Casimir bounds for a Heisenberg magnet on an infinite decorated chain of five sites per cell

Site i has spin sᵢ and spin vector Sᵢ (ħ = 1). H is the sum of h over all shifts of the site numbers by multiples of 5. Enclose the ground-state energy per cell, e₀, for
  (a) h = 2S₁·S₃ + 2S₁·S₄ + 2S₁·S₆ + 5S₂·S₃ + 5S₃·S₅ + 2S₃·S₈ + 4S₃·S₉ + 5S₄·S₉, with spin 3/2 on sites 1 and 3; 1/2 on sites 2, 4 and 5
  (b) h = S₁·S₃ + S₁·S₄ + S₁·S₆ + S₂·S₃ + S₃·S₅ + S₃·S₈ + S₃·S₉ + S₄·S₉, with spin 2 on sites 1, 2, 4 and 5; 1 on site 3
  (c) h = S₁·S₃ + S₁·S₄ + S₁·S₆ + S₂·S₃ + S₃·S₅ + S₃·S₈ + S₃·S₉ + S₄·S₉, with spin 1/2 on sites 1 and 3; 1 on sites 2, 4 and 5

Bounds are rounded outwards (lower ones down, upper ones up). Percentages come from the rounded numbers as printed.

(a) Giving each term its own lowest eigenvalue, e₀ ≥ −185/4. Larger blocks can do better, and the addition of angular momenta solves some of them. Translates of a term count as the same term.

If the spins of two groups of sites add up to p ≥ q, the scalar product of their spin vectors is at least −q(p + 1). Allowing stars (a site with some of its neighbours), write h as the sum of the left sides in
  (1/2)S₆·(S₁ + S₁₁) ≥ −(1/2)·(3/2)·4 = −3
  (1/2)S₆·(S₁ + S₈ + S₉ + S₁₁) ≥ −(1/2)·(3/2)·6 = −9/2
  (7/2)S₃·(S₂ + S₅) ≥ −(7/2)·1·(5/2) = −35/4
  (1/2)S₃·(S₁ + S₂ + S₅ + S₉) ≥ −3
  S₈·(S₃ + S₆ + S₇ + S₁₀ + S₁₃ + S₁₄) ≥ −(3/2)·7 = −21/2
  S₉·(S₃ + S₄ + S₁₄) ≥ −(1/2)·(7/2) = −7/4
  (3/2)S₉·(S₃ + S₄ + S₆ + S₁₄) ≥ −(3/2)·(1/2)·5 = −15/4
The shared terms add up: (1/2)·2 + (1/2)·2 = 2 for S₁·S₆; 1/2 + 1/2 + 1 = 2 for S₁·S₃; 1/2 + 3/2 = 2 for S₁·S₄; 7/2 + 1/2 + 1 = 5 for S₂·S₃, S₃·S₅; 1/2 + 1 + 1 + 3/2 = 4 for S₃·S₉; 1·2 = 2 for S₃·S₈; 1·2 + (3/2)·2 = 5 for S₄·S₉. So e₀ ≥ −141/4 = −35.25. Allowing bipartite blocks (two groups with every bond between them) gains nothing.

For an upper bound, take coherent spins in a plane, with sites 1 to 5 at 0°, 0°, 180°, 180°, 0°, turning by 180° per cell. Each bond gives its coupling times sᵢsⱼ times a cosine. Leaving out any zeros, ⟨h⟩ = (9/2)·(−1) + (3/2)·(−1) + (9/2)·(−1) + (15/4)·(−1) + (15/4)·(−1) + (9/2)·(−1) + 3·(−1) + (5/4)·(−1) = −107/4 = −26.75.

Hence −35.25 ≤ e₀ ≤ −26.75, a gap of 32% of the trial energy's depth below the spectrum's mean (at 0).

(b) Term by term, e₀ ≥ −32.

Allowing stars, write h as the sum of the left sides in
  (1/2)S₆·(S₁ + S₈ + S₉ + S₁₁) ≥ −(1/2)·2·8 = −8
  (1/2)S₃·(S₂ + S₅) ≥ −(1/2)·1·5 = −5/2
  (1/2)S₈·(S₃ + S₆ + S₇ + S₁₀ + S₁₃ + S₁₄) ≥ −(1/2)·1·11 = −11/2
  (1/2)S₉·(S₃ + S₄ + S₆ + S₁₄) ≥ −8
Here (1/2)·2 = 1 for S₁·S₆, S₃·S₈, S₄·S₉; 1/2 + 1/2 = 1 for S₁·S₃, S₁·S₄, S₂·S₃, S₃·S₅, S₃·S₉. So e₀ ≥ −24. Allowing bipartite blocks gains nothing.

For an upper bound, take the state, repeated every ten sites, with
  S₁ᶻ = S₂ᶻ = S₅ᶻ = S₉ᶻ = −2, S₁₀ᶻ = S₄ᶻ = S₆ᶻ = S₇ᶻ = 2, S₃ᶻ = 1, S₈ᶻ = −1
A bond between separate factors of the state gives ⟨Sᵢᶻ⟩⟨Sⱼᶻ⟩. Two cells give e₀ ≤ [−2 + (−2)·2 + (−2)·2 − 2 − 2 − 1 − 2 + 2·(−2) + 2·(−1) + 2·(−2) + 2·(−2) + 2·(−1) + (−1)·2 − 1 + (−1)·2 + (−2)·2]/2 = −21.

Hence −24 ≤ e₀ ≤ −21, a gap of 14% of the trial energy's depth below the spectrum's mean (at 0).

(c) Term by term, e₀ ≥ −33/4.

Allowing stars, write h as the sum of the left sides in
  (1/2)S₆·(S₁ + S₈ + S₉ + S₁₁) ≥ −(1/2)·(1/2)·(7/2) = −7/8
  (1/2)S₃·(S₂ + S₅) ≥ −(1/2)·(1/2)·3 = −3/4
  (1/2)S₈·(S₃ + S₆ + S₇ + S₁₀ + S₁₃ + S₁₄) ≥ −(1/2)·(1/2)·(11/2) = −11/8
  (1/2)S₉·(S₃ + S₄ + S₆ + S₁₄) ≥ −(1/2)·1·4 = −2
Here (1/2)·2 = 1 for S₁·S₆, S₃·S₈, S₄·S₉; 1/2 + 1/2 = 1 for S₁·S₃, S₁·S₄, S₂·S₃, S₃·S₅, S₃·S₉. So e₀ ≥ −5. Allowing bipartite blocks gains nothing.

For an upper bound, take the state, repeated every ten sites, with
  S₂ + S₅ + S₉ (spin 3) and S₃ coupled to spin 5/2 up, with scalar product −2 and ⟨S₂ᶻ⟩ = ⟨S₅ᶻ⟩ = ⟨S₉ᶻ⟩ = 20/21, ⟨S₃ᶻ⟩ = −5/14
  S₇ + S₁₀ + S₁₄ (spin 3) and S₈ coupled to spin 5/2 down, with scalar product −2 and ⟨S₇ᶻ⟩ = ⟨S₁₀ᶻ⟩ = ⟨S₁₄ᶻ⟩ = −20/21, ⟨S₈ᶻ⟩ = 5/14
  S₁ᶻ = 1/2, S₆ᶻ = −1/2
In a group of sites at its largest spin p, Sᵢ acts as sᵢ/p times the group's spin, and an inner bond gives sᵢsⱼ. The moments follow from a rule: if spins p and q are coupled to total spin S with Sᶻ = S, the first has the mean z component [S(S+1) + p(p+1) − q(q+1)]/(2S + 2). Two cells give e₀ ≤ [(1/2)·(−5/14) + (1/2)·(−20/21) + (1/2)·(−1/2) − 2/3 − 2/3 + (−5/14)·(5/14) − 2/3 + (−20/21)·(20/21) + (−1/2)·(5/14) + (−1/2)·(20/21) + (−1/2)·(1/2) − 2/3 − 2/3 + (5/14)·(−5/14) − 2/3 + (20/21)·(−20/21)]/2 = −6949/1764 ≤ −3.9393.

Hence −5 ≤ e₀ ≤ −3.9393, a gap of 27% of the trial energy's depth below the spectrum's mean (at 0).